Temple and Lehmann bounds for the Yukawa (Debye–Hückel) potential in the p wave

In the continuum in three dimensions, H = −½∇² + V(r) in atomic units, with V(r) = −e^(−0.2r)/r. Bound the lowest level E with ℓ = 1, using N-term polynomials in r times r² e^(−0.35r) or in r² times r² e^(−0.008r²) as reduced radial functions. Errors are relative to the binding energy.

Bounds are rounded outwards (lower ones down, upper ones up). Errors and the gap come from the printed numbers.

Temple's bound, E ≥ ⟨H⟩ − σ²/(ρ − ⟨H⟩) with σ² = ⟨H²⟩ − ⟨H⟩², follows from (H − E)(H − ρ) ≥ 0. It needs a ρ above ⟨H⟩ and no higher than the rest of this sector's spectrum. Bargmann's limit on the number of levels, ∫ r max(−V, 0) dr/1.5 ≈ 3.333, doesn't exclude a second one, but a validated node count does, so ρ = 0. For reference, node counting gives −0.004101647 < E < −0.004101646. The tables give the N-term Ritz upper bound, that state's variance and Temple bound, and Lehmann's lower bound. Brackets give errors from the middle of the node count's interval.

For u = r² e^(−0.35r), Hu/u = 0.7/r − 0.06125 − e^(−0.2r)/r. ⟨1/r⟩ = 7/40 = 0.175 and ⟨e^(−0.2r)/r⟩ = 16807/262440 ≈ 0.0640413, so ⟨H⟩ ≈ −0.00279130. The square is 0.49/r² − 0.08575/r + 0.0037515625 − 1.4e^(−0.2r)/r² + 0.1225e^(−0.2r)/r + e^(−0.4r)/r², so ⟨H²⟩ ≈ 0.020008333 − 0.015006250 + 0.003751563 − 0.026897348 + 0.007845060 + 0.010522790 ≈ 0.00022415 and σ² ≈ 0.00021636. Temple subtracts 0.00021636/0.0027913 ≈ 0.07751.
With u normalized and ru added, the matrices of 1, H and H² are S ≈ [[1, 7.14286], [7.14286, 61.2245]], H ≈ [[−0.0027913, −0.022128], [−0.022128, 0.168733]] and G ≈ [[0.000224148, 0.00242316], [0.00242316, 0.0432806]]. From the unrounded entries, Ritz's equation is λ² − 0.0307673λ − 0.0000941422 ≈ 0. Lehmann's bound, the best Temple bound in the span, is the root below ρ of det(G − ρH − λ(H − ρS)), here λ² + 0.0252449λ − 0.00398648 ≈ 0.
N | Ritz | its σ² | its Temple bound | Lehmann
1 | −0.00279 (32%) | 0.0002164 | −0.0804 (1860%) | −0.0804 (1860%)
2 | −0.002804 (32%) | 0.0002266 | −0.0837 (1940%) | −0.0771 (1780%)
3 | −0.004015 (2.1%) | 0.00001473 | −0.00769 (87%) | −0.00714 (74%)
4 | −0.004023 (1.9%) | 0.00002275 | −0.00968 (136%) | −0.00590 (44%)
6 | −0.0040953 (0.15%) | 2.25×10⁻⁶ | −0.00465 (13%) | −0.004192 (2.2%)
8 | −0.00410105 (0.015%) | 2.35×10⁻⁷ | −0.004159 (1.4%) | −0.0041076 (0.15%)
At N = 8 (50 ms), the Ritz state's innermost 1% of probability carries 76% of σ², and its outermost 1% carries 2%.

For u = r² e^(−0.008r²), Hu/u = 0.04 − 0.000128r² − e^(−0.2r)/r. ⟨r²⟩ = 625/4 = 156.25 and ⟨e^(−0.2r)/r⟩ ≈ 0.01511618, so ⟨H⟩ ≈ 0.00488382. The square is 0.0016 − 0.00001024r² + 0.000000016384r⁴ − 0.08e^(−0.2r)/r + 0.000256r e^(−0.2r) + e^(−0.4r)/r², so ⟨H²⟩ ≈ 0.001600000 − 0.001600000 + 0.000560000 − 0.001209295 + 0.000289608 + 0.000732130 ≈ 0.00037244 and σ² ≈ 0.0003486. As ⟨H⟩ isn't below ρ, there is no lower bound yet.
Adding r²u gives S ≈ [[1, 156.25], [156.25, 34179.7]], H ≈ [[0.00488382, 0.743719], [0.743719, 311.388]] and G ≈ [[0.000372444, 0.0245904], [0.0245904, 9.34687]]. From the unrounded entries, Ritz's equation is λ² − 0.0251805λ + 0.0000990869 ≈ 0.
N | Ritz | its σ² | its Temple bound | Lehmann
1 | 0.00489 (219%) | 0.000349 | none | none
2 | 0.00489 (219%) | 0.000340 | none | none
3 | 0.00184 (145%) | 0.000371 | none | none
4 | 0.00175 (143%) | 0.000426 | none | none
6 | 0.00038 (109%) | 0.000539 | none | none
8 | −0.00049 (88%) | 0.000641 | −1.31 (31800%) | −1.20 (29200%)
At N = 8 (1.0 s), the Ritz state's innermost 1% of probability carries 68% of σ², and its outermost 1% carries 1%.

With ρ = 0, the tables give at best −0.0041076 ≤ E ≤ −0.00410105, a gap of 0.16%.